Bounds on the charge gap of a 2×3 ladder in the Hubbard model

The six sites have one orbital each, and the seven bonds are 1–2–3, 4–5–6, 1–4, 2–5 and 3–6. The Hamiltonian is H = −t Σ hᵢⱼ + U Σ nᵢ↑nᵢ↓, where hᵢⱼ = Σσ (c†ᵢσ cⱼσ + h.c.) hops along a bond. Here t = 1 and U = 12, so energies are in units of t.

E(N) is the lowest energy of this finite lattice model with N electrons and any spin. We bound Δ = E(7) + E(5) − 2E(6).

Bounds are rounded outwards (lower ones down, upper ones up). Differences and percentages come from the printed numbers.

The one-electron levels are ±2.4142, ±1 and ±0.4142, so six free electrons close a shell below a gap of 0.8284. Site by site, the frontier orbitals are (0.35, 0.50, 0.35, −0.35, −0.50, −0.35) at −0.4142 and (0.35, −0.50, 0.35, 0.35, −0.50, 0.35) at 0.4142. The graph is bipartite, so particle–hole symmetry gives E(7) = E(5) + 12.

energy | N = 5 | N = 6 | N = 7 | second difference
free electrons | −7.2426 | −7.6568 | −7.2426 | 0.8284
least interaction energy | 0 | 0 | 12 | 12
best determinant found (upper bounds) | −2.452 | −1.146 | 9.548 | 9.388
Lanczos vector (upper bounds) | −3.012 | −1.535 | 8.988 | 9.046

The Lanczos vectors have spins 1/2, 0 and 1/2. To prove Δ > 0, lower bounds on E(5) and E(7) must add up to more than 2×(−1.535) = −3.070. For each N we minimize ⟨H⟩ over moments for which ⟨A†B⟩ is a positive semidefinite matrix and ⟨A†(Σnᵢ − N)⟩ = 0, averaging over the four permutations of the sites that preserve H, and verify the dual solution in interval arithmetic. For N = 5 and 7 every multiplet has a member with total Sᶻ = ½, so that is fixed too. Operators that lead to an impossible sector are set to annihilate the state. Rung 0 draws A and B from 1, cᵢσ, nᵢ, nᵢ↑nᵢ↓, cᵢ↑cᵢ↓ and the spins Sᵢ, and each later rung adds a family, all together with adjoints, spin-rotated images and i ↔ j.

rung | added | most moments | seconds | E(5) ≥ | E(6) ≥ | E(7) ≥ | Δ ≥ | Δ ≤
0 | – | 72 | 0.2 | −7.243 | −7.657 | 4.757 | 0.584 | 21.290
1 | nᵢ↓cᵢ↑ on the 6 sites | 100 | 0.2 | −4.448 | −2.084 | 7.552 | 6.174 | 10.144
2 | Sᶻᵢcⱼ↑ + S⁻ᵢcⱼ↓ on the 7 bonds | 209 | 0.4 | −3.719 | −1.744 | 8.281 | 7.632 | 9.464
3 | Sᶻᵢcₖ↑ + S⁻ᵢcₖ↓ on the 6 pairs i, k two bonds apart | 352 | 0.8 | −3.546 | −1.582 | 8.454 | 7.978 | 9.140
4 | three-site density matrices, ρ ⪰ 0 on the 10 connected triples | 678 | 2.7 | −3.410 | −1.576 | 8.590 | 8.250 | 9.128
5 | Sᶻᵢ(nⱼ↓ − ½)cⱼ↑ + S⁻ᵢ(nⱼ↑ − ½)cⱼ↓ on the 7 bonds | 802 | 4.7 | −3.277 | −1.548 | 8.723 | 8.516 | 9.072
6 | nᵢcⱼ↑ on the 7 bonds | 966 | 6.3 | −3.256 | −1.547 | 8.744 | 8.558 | 9.070
7 | c†c and cc on all 15 pairs (the D, Q and G conditions) | 1089 | 8.4 | −3.248 | −1.547 | 8.752 | 8.574 | 9.070
8 | the spin-½ parts of c†cc, one factor per site, on the 10 connected triples | 2096 | 50 | −3.187 | −1.543 | 8.813 | 8.696 | 9.062

Rung 0 is the first to prove Δ > 0. By the last, six electrons are favoured over both 5 and 7 for every chemical potential between −1.535 + 3.187 = 1.652 and 8.813 + 1.535 = 10.348. From rung 1 on, the interaction provably widens the free gap of 0.8284. Rung 3 shows that the determinants' 9.388 is too high. The last brackets on the three energies are 0.175, 0.008 and 0.175 wide, which makes that on Δ 0.366 wide, or 4.0% of the trial states' |Δ|.

Rung 8 gives these bounds when it is told less about the sector.

rung 8 with | E(5) ≥ | E(6) ≥ | E(7) ≥ | Δ ≥ | Δ ≤
no condition on Sᶻ | −3.230 | −1.543 | 8.770 | 8.610 | 9.062
only ⟨Σnᵢ⟩ = N | −3.235 | −1.543 | 8.765 | 8.600 | 9.062

These are some of the last rung's uncertified moments, with the symmetry-averaged trial states' in brackets.

moment | N = 5 | N = 6 | N = 7
⟨n₁⟩ | 0.848 (0.860) | 1.000 (1.000) | 1.152 (1.140)
⟨n₂⟩ | 0.804 (0.780) | 1.000 (1.000) | 1.196 (1.220)
Σ⟨nᵢ↑nᵢ↓⟩ | 0.072 (0.077) | 0.116 (0.115) | 1.072 (1.077)

Around other electron numbers, rung 8 gives:

N | E(N) ≥ | E(N) ≤ | Δ ≥ | trial Δ | Δ ≤
2 | −4.151 | −4.150 | – | – | –
3 | −4.639 | −4.638 | 0.793 | 0.820 | 0.822
4 | −4.332 | −4.306 | 0.786 | 0.962 | 1.014
5 | −3.187 | −3.012 | 0.149 | 0.183 | 0.533
6 | −1.543 | −1.535 | 8.696 | 9.046 | 9.062
7 | 8.813 | 8.988 | 0.149 | 0.183 | 0.533
8 | 19.668 | 19.694 | 0.786 | 0.962 | 1.014
9 | 31.361 | 31.362 | 0.793 | 0.820 | 0.822
10 | 43.849 | 43.850 | – | – | –